The spinless Salpeter equation for two quarks of mass 1.6 GeV in the Cornell potential

In the continuum in three dimensions (ħ = c = 1, r in GeV⁻¹), H = 2√(p² + 2.56) + V(r), with V = −0.4/r + 0.2r. Bound the lowest level E for ℓ = 0, 1 and 2. Gaps are relative to the kinetic energy, without the rest mass.

Bounds are rounded outwards (lower ones down, upper ones up). Gaps and other percentages come from the printed numbers.

Two local substitutes for the root give lower bounds. One is Herbst's inequality, which in the sector ℓ is |p| ≥ C/r with C = 2Γ(ℓ/2 + 1)²/Γ(ℓ/2 + ½)². It's applied after √(p² + 2.56) ≥ s|p| + 1.6√(1 − s²) for any s in [0, 1]. The other uses that the square root is operator monotone: for any φ(r), 2.56 + p² ≥ M = 2.56 + φ′ + (2ℓ + 2)φ/r − φ², so H ≥ V + 2√M if M ≥ 0. From above, the root lies below each tangent (2.56 + p² + μ²)/(2μ), which gives a Schrödinger operator, and Ritz's method can take it exactly in momentum space. All bounds are proved in interval arithmetic. Brackets show the gap to the best bound on the other side.

For ℓ = 0, where the kinetic energy is about 0.370 (uncertified):
- With C = 2/π and s = 0.43, V + 0.86C/r ≥ 0.3435, with its minimum at r ≈ 0.86, and the mass adds about 2.8891, so E ≥ 3.232 (98%).
- φ = 0.5/r gives M = 0.25/r² + 2.56 and E ≥ 3.061 (144%), tightest at r ≈ 0.59.
- φ = 0.14/r + 1.04r/(1 + r) gives M = 0.1204/r² + 2.56 + 2.8288/(1 + r) − 1.04r/(1 + r)² − 1.0816r²/(1 + r)² and E ≥ 3.556 (10%), tightest at r ≈ 0.30 and 1.7.
- φ = 0.118/r + 1.55r/(1 + r) − 1.14r/(4 + r²) gives M = 0.104076/r² + 2.56 + 4.2842/(1 + r) − 3.15096/(4 + r²) − 1.55r/(1 + r)² − 2.4025r²/(1 + r)² + 3.534r²/((1 + r)(4 + r²)) + 0.9804r²/(4 + r²)² and E ≥ 3.579 (3.8%), tightest at r ≈ 1.4 and 3.0.
- The best φ solves a Klein–Gordon problem: a validated node count shows 2.56 + p² ≥ max(3.588 − V, 0)²/4, so E ≥ 3.5880 (1.3%).
- The nonrelativistic tangent μ = 1.6 adds 3.2 to the level of p²/1.6 + V, at most 0.42849, so E ≤ 3.6285 (11%).
- The tangent μ = 1.77 adds about 3.21633 to the level of p²/1.77 + V, at most 0.39497, so E ≤ 3.6113 (6.3%).
- The radial function e^(−0.85r) has ⟨V⟩ = 11/850 ≈ 0.01294 and ⟨p²⟩ = 0.7225, so Jensen's inequality would put its kinetic term below 3.62354. Its momentum density, ∝ p²/(p² + 0.7225)⁴, gives about 3.58787, so E ≤ 3.6009 (3.5%).
- Polynomials of 4, 6 and 8 terms times e^(−2.5r) give E ≤ 3.61486, 3.59364 and 3.59288 (1.0 s).
So 3.5880 ≤ E ≤ 3.59288, a gap of 1.3%. The last Ritz step gained 16% of that.

For ℓ = 1, where the kinetic energy is about 0.397 (uncertified):
- With C = π/2 and s = 0.42, V + 0.84C/r ≥ 0.8576, with its minimum at r ≈ 2.1, and the mass adds about 2.9041, so E ≥ 3.761 (61%).
- φ = 1.5/r gives M = 2.25/r² + 2.56 and E ≥ 3.733 (68%), tightest at r ≈ 2.1.
- φ = 0.26/r + 0.3327r e^(−0.1r) gives M = 0.7124/r² + 2.56 + 1.490496e^(−0.1r) − 0.03327r e^(−0.1r) − 0.11068929r²e^(−0.2r) and E ≥ 3.9974 (1.9%), tightest at r ≈ 1.7 and 4.2.
- φ = 0.08/r + 0.3406r e^(−0.1r) + 0.223r e^(−r) gives M = 0.2336/r² + 2.56 + 1.648504e^(−0.1r) − 0.03406r e^(−0.1r) − 0.11600836r²e^(−0.2r) + 1.07932e^(−r) − 0.223r e^(−r) − 0.1519076r²e^(−1.1r) − 0.049729r²e^(−2r) and E ≥ 4.0030 (0.46%), tightest at r ≈ 1.9 and 3.9.
- The best φ gives E ≥ 4.00409 (0.19%).
- The nonrelativistic tangent μ = 1.6 adds 3.2 to the level of p²/1.6 + V, at most 0.836729, so E ≤ 4.03673 (8.2%).
- The tangent μ = 1.8 adds about 3.222222 to the level of p²/1.8 + V, at most 0.792505, so E ≤ 4.01473 (2.7%).
- The radial function r e^(−0.86r) has ⟨V⟩ = 4401/10750 ≈ 0.409395 and ⟨p²⟩ = 0.7396, so Jensen's inequality would put its kinetic term below 3.632961. Its momentum density, ∝ p⁴/(p² + 0.7396)⁶, gives about 3.612017, so E ≤ 4.02142 (4.4%).
- Polynomials of 4, 6 and 8 terms times r e^(−1.5r) give E ≤ 4.0050196, 4.0048295 and 4.0048265 (1.1 s).
So 4.00409 ≤ E ≤ 4.0048265, a gap of 0.19%. The last Ritz step gained 0.41% of that.

For ℓ = 2, where the kinetic energy is about 0.468 (uncertified):
- With C = 8/π and s = 0.46, V + 0.92C/r ≥ 1.2466, with its minimum at r ≈ 3.1, and the mass adds about 2.8413, so E ≥ 4.087 (44%).
- φ = 2.5/r gives M = 6.25/r² + 2.56 and E ≥ 4.074 (47%), tightest at r ≈ 3.1.
- φ = 0.15/r + 0.323r e^(−0.1r) gives M = 0.7275/r² + 2.56 + 2.1641e^(−0.1r) − 0.0323r e^(−0.1r) − 0.104329r²e^(−0.2r) and E ≥ 4.2884 (1.2%), tightest at r ≈ 1.7 and 4.1.
- φ = 0.2/r + 0.16r e^(−0.1r) + 1.518r/(10 + r) gives M = 0.96/r² + 2.56 + 1.056e^(−0.1r) − 0.016r e^(−0.1r) − 0.0256r²e^(−0.2r) + 10.0188/(10 + r) − 0.48576r²e^(−0.1r)/(10 + r) − 1.518r/(10 + r)² − 2.304324r²/(10 + r)² and E ≥ 4.2913 (0.53%), tightest at r ≈ 2.3 and 4.6.
- The best φ gives E ≥ 4.29327 (0.11%).
- The nonrelativistic tangent μ = 1.6 adds 3.2 to the level of p²/1.6 + V, at most 1.133575, so E ≤ 4.33358 (8.6%).
- The tangent μ = 1.83 adds about 3.228907 to the level of p²/1.83 + V, at most 1.073958, so E ≤ 4.30287 (2.1%).
- The radial function r² e^(−0.93r) has ⟨V⟩ = 14617/23250 ≈ 0.628688 and ⟨p²⟩ = 0.8649, so Jensen's inequality would put its kinetic term below 3.701298. Its momentum density, ∝ p⁶/(p² + 0.8649)⁸, gives about 3.682888, so E ≤ 4.31158 (3.9%).
- Polynomials of 4, 6 and 8 terms times r² e^(−2r) give E ≤ 4.3020076, 4.2938024 and 4.2937980 (1.1 s).
So 4.29327 ≤ E ≤ 4.2937980, a gap of 0.11%. The last Ritz step gained 0.83% of that.

The step from ℓ = 0 to ℓ = 1 is therefore between 0.4112 and 0.4169 GeV.